Ground-state conditions on ⟨X⟩ for the transverse-field Ising ferromagnet on an eight-coordinated tetragonal net, J = (−1, −0.3), h = 6

Spins 1/2 with Pauli matrices X, Y, Z sit on an infinite eight-coordinated tetragonal net. Its 3D cell has four sites (A1 to A4), and A2(0,0,−2) is A2 shifted by (0,0,−2) cells. Each cell's 16 bonds form two symmetry classes:
class 1, J₁ = −1: A1–A2, A1–A2(0,0,−2), A1–A4(−1,0,1), A1–A4(−1,0,−1), A2–A3(−1,0,1), A2–A3(−1,0,−1), A3–A4, A3–A4(0,0,2) (making one-dimensional strands)
class 2, J₂ = −0.3: A1–A2(0,1,0), A1–A2(0,1,−1), A1–A4, A1–A4(0,0,−1), A2–A3, A2–A3(0,0,−1), A3–A4(0,−1,0), A3–A4(0,−1,1) (making one-dimensional strands)
H = Σ J ZᵢZⱼ − h Σ Xᵢ counts each bond once, with h = 6. Bound x, the mean of ⟨X⟩ over the sites, from both sides, for every periodic state that has the least energy per site, e.

Bounds and ranges are rounded outwards (lower ends down, upper ends up). Widths and percentages come from the printed numbers.

Let z₁, z₂ be the means of ⟨ZZ⟩ over each class and x that of ⟨X⟩ over the sites. Then e = −2z₁ − 0.6 z₂ − 6x. A ground state is stationary, ⟨[H, O]⟩ = 0 for any local O. It is also stable, ⟨P†[H, P]⟩ ≥ 0, as no local operator P can lower its energy (Bratteli–Kishimoto–Robinson). Both conditions are linear in the state, so they survive averaging over symmetries.

Call A1 site 0 and its neighbours A2, A2(0,0,−2), A4(−1,0,1), A4(−1,0,−1), A4, A2(0,1,0), A4(0,0,−1), A2(0,1,−1) sites 1 to 8. Then
  [H, Z₀]/2i = 6Y₀
  [H, Y₀]/2i = −6Z₀ + X₀Z₁ + X₀Z₂ + X₀Z₃ + X₀Z₄ + 0.3 X₀Z₅ + 0.3 X₀Z₆ + 0.3 X₀Z₇ + 0.3 X₀Z₈
For P = aZ₀ + ibY₀, stability reads a²(6x) + 2ab(6) + b²(6x + 4z₁ + 1.2 z₂) ≥ 0 for all real a and b. So x > 0 and, since |⟨ZZ⟩| ≤ 1, the determinant gives 6x² + 5.2 x ≥ 6. That alone proves x ≥ 0.656.
Stationarity of Y₀Z₁, with equivalent strings merged, is
  x + 6⟨Y₀Y₁⟩ − 6z₁ + ⟨X₀Z₁Z₂⟩ + ⟨X₀Z₁Z₃⟩ + ⟨X₀Z₁Z₄⟩ + 0.3 ⟨X₀Z₁Z₅⟩ + 0.3 ⟨X₀Z₁Z₆⟩ + 0.3 ⟨X₀Z₁Z₇⟩ + 0.3 ⟨X₀Z₁Z₈⟩ = 0.

Any state bounds e from above. These repeat a unit along the given cell vectors, perhaps with commuting or disjoint gates on top, so that interval arithmetic can evaluate them on the infinite lattice.
optimized unit | repeated by | e ≤
four unentangled spins | (1,0,0) (0,1,0) (0,0,1) | −6 + 10⁻⁶
four spins with 16 commuting gates exp(−iθSᶻSᶻ), one a bond, in local axes | (1,0,0) (0,1,0) (0,0,1) | −6.0891
one 12-site cluster | (1,0,0) (0,1,0) (0,0,3) | −6.0726
one 12-site cluster joined by one 4-site gate | (1,0,0) (0,1,0) (0,0,3) | −6.0870

The matrix ⟨P†Q⟩ over any list of operators is positive semidefinite in every state. A ground state averaged over symmetries keeps its energy, so entries can be equated under translations and 16 point operations, and many vanish or coincide by spin symmetries and time reversal. Optimizing over the remaining entries, or moments, is a semidefinite program, whose dual certificate is verified in interval arithmetic. The list is centred on A1, with 1 included, and reach is the sum of an operator's sites' distances from the centre, in bonds. This positivity uses X, Y, Z to reach 2 (129); H's own bond strings to reach 1 (8); other Pauli strings on bonds to reach 1 (64). Stability uses X, Y, Z to reach 1 (27); bond strings to reach 1 (72). The equations come from those short products O of two listed operators whose commutator needs no new moment. Each row minimizes and maximizes x, and also e where no trial energy is assumed.
row | constraints | moments | equations | x | width, of the possible 2 | e | seconds for x
1 | positivity, and e at most the unentangled state's | 638 | 0 | 0.898 to 1.000 | 5.1% | ≥ −6.0988 | 0.5
2 | positivity, and e at most the best trial state's | 638 | 0 | 0.962 to 0.991 | 1.5% | ≥ −6.0988 | 0.5
3 | positivity and stationarity, with no trial state | 638 | 14 | −0.984 to 0.984 | 98% | −6.0987 to 6.0987 | 0.4
4 | row 3, and stability for P on one site | 638 | 14 | 0.937 to 0.984 | 2.4% | −6.0987 to −6.0020 | 0.5
5 | row 3, and stability for sums of one-site operators | 638 | 14 | 0.972 to 0.984 | 0.60% | −6.0987 to −6.0843 | 0.6
6 | row 5, with bond strings in those sums | 1166 | 56 | 0.977 to 0.984 | 0.35% | −6.0987 to −6.0918 | 2
7 | row 6 without stationarity | 1166 | 0 | 0.973 to 0.985 | 0.60% | −6.0988 to −6.0914 | 2
8 | row 6, and e at most the best trial state's | 1166 | 56 | 0.977 to 0.984 | 0.35% | ≥ −6.0987 | 2
9 | row 8 with longer lists | 2897 | 80 | 0.979 to 0.983 | 0.20% | ≥ −6.0967 | 23

A row inherits any bound of a row whose constraints it includes, where that is tighter than its own solve gave. Row 9 takes X, Y, Z to reach 3 (381); H's own bond strings to reach 3 (64) for positivity. The trial energy alone (row 2) leaves a window of 0.029, stability and stationarity alone (row 6) leave 0.007, and together (row 8) they leave 0.007. With no wavefunction at all, the conditions prove e ≤ −6.0918, which beats every trial state here.

The rows' certificates aren't printed. Row 9 gives the best lower bound on e, and row 6 the best upper one. So −6.0967 ≤ e ≤ −6.0918, which is 0.0918 to 0.0967 below the unentangled state's −6. Quantum Monte Carlo on 768 sites at temperature 1/10 gives an uncertified −6.0967 ± 0.0025.
The result is 0.979 ≤ x ≤ 0.983, from row 9. The unentangled state has 1.000, which is ruled out, and the best trial state has 0.986, which is ruled out. Row 8 also bounds other symmetry-averaged means:
mean | proved range
z₁ | 0.089 to 0.103
z₂ | 0.022 to 0.040
ZZ on A1–A1(0,0,1) (2 steps apart) | −0.022 to 0.033
ZZ on A1–A3(−1,0,−1) (2 steps apart) | 0.039 to 0.056
ZZ on A1–A2(0,0,−1) (3 steps apart) | −0.037 to 0.047
ZZ on A1–A4(0,0,1) (3 steps apart) | −0.030 to 0.043

At other fields, row 6 needs no trial state to give:
h | x | e | width of e's range, relative to its lower end
2 | 0.390 to 0.877 | −2.9912 to −2.2107 | 26%
4 | 0.800 to 0.962 | −4.2139 to −4.1317 | 2.0%
8 | 0.990 to 0.991 | −8.0709 to −8.0690 | 0.024%
10 | 0.994 to 0.995 | −10.0559 to −10.0550 | 0.0089%
14 | 0.997 to 0.998 | −14.0395 to −14.0391 | 0.0028%